Limits on short-range order in an alloy on the lattice of corner-sharing octahedra

The infinite lattice of corner-sharing octahedra consists of the integer points (x, y, z) with exactly one odd coordinate, with metric R² = x² + y² + z². A fraction θ of the sites hold solute atoms (n = 1), and the rest host atoms (n = 0). Each symmetry class of pairs has a mean P = ⟨nᵢnⱼ⟩ and a Warren–Cowley parameter α = (P − θ²)/(θ − θ²).

class | R² | example | pairs per site
1 | 2 | (1,0,0) to (0,1,0) | 4
2 | 4 | (0,1,0) to (2,1,0), ends share 2 class-1 neighbours | 2
2′ | 4 | (−1,0,0) to (1,0,0), ends share 4 class-1 neighbours | 1
3 | 6 | (2,1,0) to (0,0,1) | 8

Bound α₃ from both sides, over all arrangements with (θ, α₁, α₂, α₂′) = (2/5, 0.7, 0.5, 0.8), (1/4, 0.15, −0.05, 0.7), (1/5, 0.15, −0.05, −0.2), (1/2, 0.05, 0, 0.2) or (1/6, 0.35, 0.7, 0.1).

An inequality that holds in every state of a small cluster can be averaged over all the cluster's symmetry images. That makes it a linear constraint on the moments (θ, P₁, P₂, P₂′, P₃) in any configuration, periodic or not. Below, a, b, c, … are the values on a cluster's sites, in order, and brackets give the classes of their pairs. Coexisting domains of periodic structures attain any weighted mean of their moments.

For (2/5, 0.7, 0.5, 0.8), P = (4 + 6α)/25.
On the equilateral triangle a (1,0,0), b (0,1,0), c (0,0,1) [all pairs in class 1], the integer N = a+b+c has ⟨N⟩ = 3θ and ⟨N²⟩ = 3θ + 6P₁, so (N−1)(N−2) ≥ 0 gives L₁ = 1 − 3θ + 3P₁ ≥ 0.
P₁ = (3θ + L₁ − 1)/3 ≥ 1/15, so α₁ ≥ −7/18. Let I be solute atoms only where z ≡ 1 mod 2 (3-site cell, space group P4/mmm), with moments (1/3, 0, 1/3, 1/3, 0). Let II be host atoms only where y ≡ 1 mod 2 (3-site cell, space group P4/mmm), with moments (2/3, 1/3, 2/3, 2/3, 1/3). The mixture (4/5) I + (1/5) II attains it.
On (1,0,0), (0,1,0) [in class 1], L₂ = ⟨b(1−a)⟩ = θ − P₁ ≥ 0.
P₁ = θ − L₂ ≤ 2/5, so α₁ ≤ 1. Let III be the pure host, with moments (0, 0, 0, 0, 0). Let IV be the pure solute, with moments (1, 1, 1, 1, 1). The mixture (3/5) III + (2/5) IV attains it.

Now fix α₁ = 0.7, so that P₁ = 41/125.
On the right triangle a (1,0,0), b (0,1,0), c (2,1,0) [ab, ac in class 1; bc in 2], (b+c−a)(b+c−a−1) ≥ 0 gives L₃ = θ − 2P₁ + P₂ ≥ 0.
P₂ = 2P₁ + L₃ − θ ≥ 32/125, so α₂ ≥ 2/5. Let V be solute atoms only where x + y + z ≡ 1 mod 4 (6-site cell, space group R-3m), with moments (1/2, 1/4, 0, 0, 1/4). The mixture (57/125) III + (36/125) V + (32/125) IV attains it.
On (0,1,0), (2,1,0) [in class 2], L₄ = ⟨b(1−a)⟩ = θ − P₂ ≥ 0.
P₂ = θ − L₄ ≤ 2/5, so α₂ ≤ 1. The mixture (57/125) III + (27/125) I + (41/125) IV attains it.

Now fix α₂ = 0.5, so that P₁ = 41/125 and P₂ = 7/25.
On (−1,0,0), (1,0,0), (0,1,0) [ac, bc in 1; ab in 2′], (a+b−c)(a+b−c−1) ≥ 0 gives L₅ = θ − 2P₁ + P₂′ ≥ 0.
P₂′ = 2P₁ + L₅ − θ ≥ 32/125, so α₂′ ≥ 2/5. Let VI be solute atoms only at (1,0,0), (0,1,0), (2,1,0), (1,2,0), (0,0,1), (2,0,1), (0,2,1), (2,2,1), (1,0,2), (0,1,2), (2,1,2), (1,2,2), with periods (4,4,0), (4,0,4), (0,4,4) (48-site cell, space group Fm-3m), with moments (1/4, 1/8, 1/8, 0, 1/16). The mixture (9/25) III + (24/125) VI + (24/125) V + (32/125) IV attains it.
On (−1,0,0), (1,0,0) [in class 2′], L₆ = ⟨b(1−a)⟩ = θ − P₂′ ≥ 0.
P₂′ = θ − L₆ ≤ 2/5, so α₂′ ≤ 1. Let VII be solute atoms only at (0,1,0), (1,2,0), (0,3,0), (0,0,1), (1,0,2), (0,0,3), with periods (2,2,2), (2,−2,2), (−2,2,2) (12-site cell, space group Im-3m), with moments (1/2, 1/4, 0, 1/2, 1/4). The mixture (57/125) III + (9/250) I + (6/25) VII + (67/250) IV attains it.

Now fix α₂′ = 0.8, so that P₁ = 41/125, P₂ = 7/25 and P₂′ = 44/125.
On (1,0,0), (2,1,0), (0,0,1) [ab, ac in 1; bc in 3], (b+c−a)(b+c−a−1) ≥ 0 gives L₇ = θ − 2P₁ + P₃ ≥ 0.
P₃ = 2P₁ + L₇ − θ ≥ 32/125, so α₃ ≥ 2/5. Let VIII be solute atoms only at (1,0,0), (3,0,0), (0,1,0), (0,3,0), (0,0,1), (0,0,3), with periods (4,0,0), (0,4,0), (0,0,4) (24-site cell, space group Pm-3m), with moments (1/4, 1/8, 0, 1/4, 0). Let IX be solute atoms only where z ≡ 0, 3 mod 4 (6-site cell, space group P4mm), with moments (1/2, 1/3, 1/3, 1/3, 1/6). Let X be solute atoms only where x + y − z ≡ 1, 3 mod 8 (12-site cell, space group R-3m), with moments (1/2, 3/8, 1/4, 1/4, 1/4). The mixture (33/125) III + (36/125) VIII + (18/125) IX + (12/125) X + (26/125) IV attains it.
On (1,2,0), (0,0,1), (2,0,1) [bc in 2; ab, ac in 3], (b+c−a)(b+c−a−1) ≥ 0 gives L₈ = θ + P₂ − 2P₃ ≥ 0.
P₃ = (θ + P₂ − L₈)/2 ≤ 17/50, so α₃ ≤ 3/4. Let XI be solute atoms only at (2,1,0), (2,3,0), (0,0,1), (1,2,2), (3,2,2), (0,0,3), with periods (4,0,0), (0,4,0), (0,0,4) (24-site cell, space group Pm-3n), with moments (1/4, 0, 0, 1/4, 1/8). The mixture (54/125) III + (12/125) XI + (12/125) V + (12/125) VII + (7/25) IV attains it. These bounds on α₃ span 21% of a lone pair's range, −2/3 to 1. They rule out α₃ = 0.

For (1/4, 0.15, −0.05, 0.7), P = (1 + 3α)/16, so P₁ = 29/320, P₂ = 17/320 and P₂′ = 31/160.
Trivially P₃ ≥ 0, so α₃ ≥ −1/3. Let XII be solute atoms only at (1,0,0), with periods (2,2,0), (2,0,2), (0,2,2) (6-site cell, space group I4/mmm), with moments (1/6, 0, 0, 0, 0). Let XIII be solute atoms only where y + z ≡ 0 mod 4 (6-site cell, space group P4/mmm), with moments (1/6, 0, 0, 1/6, 0). Let XIV be solute atoms only at (0,0,−1), (0,−1,0), (−1,0,0), (1,0,0), (0,1,0), (3,2,0), (2,3,0), (4,3,0), (3,4,0), (0,0,1), (3,0,2), (0,3,2), (2,0,3), (4,0,3), (0,2,3), (0,4,3), (3,0,4), (0,3,4), with periods (6,0,0), (0,6,0), (0,0,6) (81-site cell, space group Pm-3m), with moments (2/9, 2/27, 1/27, 1/27, 0). The mixture (3/320) XII + (3/160) XIII + (189/640) XIV + (11/20) VIII + (81/640) I attains it.
P₃ = (θ + P₂ − L₈)/2 ≤ 97/640, so α₃ ≤ 19/40. The mixture (99/320) III + (39/80) XI + (9/80) V + (3/80) VII + (17/320) IV attains it. These bounds on α₃ span 61% of a lone pair's range, −1/3 to 1.

For (1/5, 0.15, −0.05, −0.2), P = (1 + 4α)/25, so P₁ = 8/125, P₂ = 4/125 and P₂′ = 1/125.
On a (2,0,−1), b (0,−1,0), c (1,0,0), d (0,1,0), e (2,0,1) [ac, bc, cd, ce in 1; ae, bd in 2′; ab, ad, be, de in 3], N = a+b−c+d+e has ⟨N⟩ = 3θ and ⟨N²⟩ = 5θ − 8P₁ + 4P₂′ + 8P₃, so N(N−1) ≥ 0 gives L₉ = θ − 4P₁ + 2P₂′ + 4P₃ ≥ 0.
P₃ = (4P₁ + L₉ − θ − 2P₂′)/4 ≥ 1/100, so α₃ ≥ −3/16. Let XV be solute atoms only where 2x + 2y + z ≡ 0 mod 8 (12-site cell, space group Imma), with moments (1/6, 1/24, 0, 0, 0). Let XVI be solute atoms only at (0,1,0), (0,0,1), (0,2,1), (0,1,2), with periods (4,0,0), (0,4,0), (0,0,4) (24-site cell, space group P4/mmm), with moments (1/6, 1/24, 1/12, 0, 0). Let XVII be solute atoms only at (0,1,−2), (0,0,1), (0,2,1), (1,0,4), with periods (2,2,0), (2,−2,0), (2,0,6) (18-site cell, space group Imma), with moments (2/9, 1/36, 1/9, 0, 0). Let XVIII be solute atoms only where x + y − z ≡ 0 mod 3 (9-site cell, space group P-3m1), with moments (1/3, 1/6, 0, 0, 1/12). The mixture (47/125) XV + (34/125) XVI + (3/250) XVII + (27/125) XIV + (31/250) XVIII only reaches −89/480.
On a (0,0,−1), b (2,−1,0), c (−1,0,0), d (2,1,0), e (1,2,0), f (0,0,1), add these lines, whose means follow the arrows:
  2(a + f) + b + d → 6θ
  2de + ac + cf → 4P₁
  3(af + bd) → 6P₂′
  −2(ae + ef) − 3(ab + ad + bf + df) → −16P₃
  2be − (bc + cd) → 0, in a further class 5, with R² = 10
Over 2⁶ states the least sum is 0, so L₁₀ = 3θ + 2P₁ + 3P₂′ − 8P₃ ≥ 0.
P₃ = (3θ + 2P₁ + 3P₂′ − L₁₀)/8 ≤ 47/500, so α₃ ≤ 27/80. Let XIX be solute atoms only where 5x + 3y + z ≡ 1 mod 12 (18-site cell, space group C2/m), with moments (1/6, 0, 0, 0, 1/18). Let XX be solute atoms only at (1,0,−2), (1,−2,0), (1,0,0), (−2,1,0), (0,1,0), (2,1,0), (4,1,0), (3,2,0), (4,3,0), (1,4,0), (0,5,0), (1,6,0), (0,−4,1), (0,−2,1), (−2,0,1), (0,0,1), (2,0,1), (4,0,1), (0,2,1), (0,6,1), (0,−1,2), (−1,0,2), (2,1,2), (1,0,4), with periods (2,2,4), (−2,4,2), (4,4,−4) (54-site cell, space group P3₁12), with moments (4/9, 1/6, 2/9, 1/9, 35/144). Let XXI be solute atoms only at (1,0,0), (0,1,0), (2,1,0), (1,2,0), (0,0,1), (2,0,1), (0,2,1), (2,2,1), (1,0,2), (0,1,2), (2,1,2), (1,2,2), with periods (4,0,0), (0,4,0), (0,0,4) (24-site cell, space group Pm-3m), with moments (1/2, 1/4, 1/2, 0, 1/4). The mixture (42/125) III + (48/125) XIX + (9/125) XX + (22/125) V + (4/125) XXI only reaches 61/192. These bounds on α₃ span 42% of a lone pair's range, −1/4 to 1.

For (1/2, 0.05, 0, 0.2), P = (1 + α)/4, so P₁ = 21/80, P₂ = 1/4 and P₂′ = 3/10.
On (1,2,0), (0,0,1), (2,1,2) [all pairs in class 3], (a+b+c−1)(a+b+c−2) ≥ 0 gives L₁₁ = 1 − 3θ + 3P₃ ≥ 0.
P₃ = (3θ + L₁₁ − 1)/3 ≥ 1/6, so α₃ ≥ −1/3. Let XXII be solute atoms only at (1,0,0), (0,0,1), (1,0,2), with periods (2,2,0), (2,0,2), (0,2,2) (6-site cell, space group Fmmm), with moments (1/2, 1/6, 1/3, 1/3, 1/6). Let XXIII be solute atoms only at (1,0,−2), (0,1,−2), (0,1,0), (1,2,0), (0,0,1), (0,2,1), (0,0,3), (0,2,3), (1,2,4), (0,3,4), (1,0,6), (0,1,6), with periods (2,2,0), (2,−2,0), (2,0,8) (24-site cell, space group F222), with moments (1/2, 5/24, 1/3, 1/4, 1/6). Let XXIV be solute atoms only at (1,0,0), (0,1,0), (0,0,1), (1,0,2), (0,3,2), (0,0,3), with periods (2,0,2), (2,0,−2), (0,4,0) (12-site cell, space group P4/nmm), with moments (1/2, 1/3, 1/6, 1/3, 1/6). The mixture (3/20) XXII + (9/25) XXIII + (1/100) V + (12/25) XXIV only reaches −33/100.
On a (1,0,−2), b (0,0,−1), c (2,0,−1), d (1,−2,0), e (0,−1,0), f (2,−1,0), g (0,1,0), k (2,1,0), l (1,2,0), m (0,0,1), o (2,0,1), p (1,0,2), add:
  a + b + c + d + e + f + g + k + l + m + o + p → 12θ
  ab + ac + de + df + gl + kl + mp + op → 8P₁
  bc + ef + gk + mo → 4P₂
  2(bm + co + eg + fk) → 8P₂′
  −(ae + af + ag + ak + bd + bl + cd + cl + dm + do + ep + fp + gp + kp + lm + lo) − 2(bf + bk + ce + cg + eo + fm + go + km) → −32P₃
Over 2¹² states the least sum is 0, so L₁₂ = 3θ + 2P₁ + P₂ + 2P₂′ − 8P₃ ≥ 0.
P₃ = (3θ + 2P₁ + P₂ + 2P₂′ − L₁₂)/8 ≤ 23/64, so α₃ ≤ 7/16. Let XXV be solute atoms only at (0,1,0), (1,2,0), (0,0,1), (1,2,2), (0,3,2), (0,0,3), with periods (2,0,2), (2,0,−2), (0,4,0) (12-site cell, space group P4₂/nnm), with moments (1/2, 1/6, 1/6, 1/3, 1/3). The mixture (1/10) III + (9/40) XX + (9/20) XXV + (1/10) V + (1/8) IV only reaches 67/160. These bounds on α₃ span 39% of a lone pair's range, −1 to 1.

For (1/6, 0.35, 0.7, 0.1), P = (1 + 5α)/36, so P₁ = 11/144, P₂ = 1/8 and P₂′ = 1/24.
On a (0,0,−1), b (1,0,0), c (0,1,0), d (2,1,0), e (1,2,0), f (0,0,1) [ab, ac, bc, bd, bf, ce, cf, de in 1; be, cd in 2; af in 2′; ad, ae, df, ef in 3], N = a−b−c+d+e+f has ⟨N⟩ = 2θ and ⟨N²⟩ = 6θ − 8P₁ − 4P₂ + 2P₂′ + 8P₃, so N(N−1) ≥ 0 gives L₁₃ = 2θ − 4P₁ − 2P₂ + P₂′ + 4P₃ ≥ 0.
P₃ = (4P₁ + 2P₂ + L₁₃ − 2θ − P₂′)/4 ≥ 13/288, so α₃ ≥ 1/8. Let XXVI be solute atoms only where z ≡ 1 mod 4 (6-site cell, space group P4/mmm), with moments (1/6, 0, 1/6, 0, 0). The mixture (4/9) III + (5/24) XXVI + (1/6) VI + (1/18) XXI + (1/8) IX attains it.
On a cluster of 13 sites, optimized weights (not listed), checked on all 2¹³ states, give L₁₄ = 13θ + 11P₁ − P₂ + 12P₂′ − 35P₃ ≥ 0.
P₃ = (13θ + 11P₁ − P₂ + 12P₂′ − L₁₄)/35 ≤ 487/5040, so α₃ ≤ 347/700. Let XXVII be solute atoms only where 2x + z ≡ 0, 1 mod 4 (6-site cell, space group P-4m2), with moments (1/2, 1/6, 1/3, 1/3, 1/3). The mixture (95/144) III + (5/32) XX + (1/24) XXVII + (19/144) XXI + (1/96) IV only reaches 311/640. These bounds on α₃ span 31% of a lone pair's range, −1/5 to 1. They rule out α₃ = 0.

The searches whose results were kept took 3 s.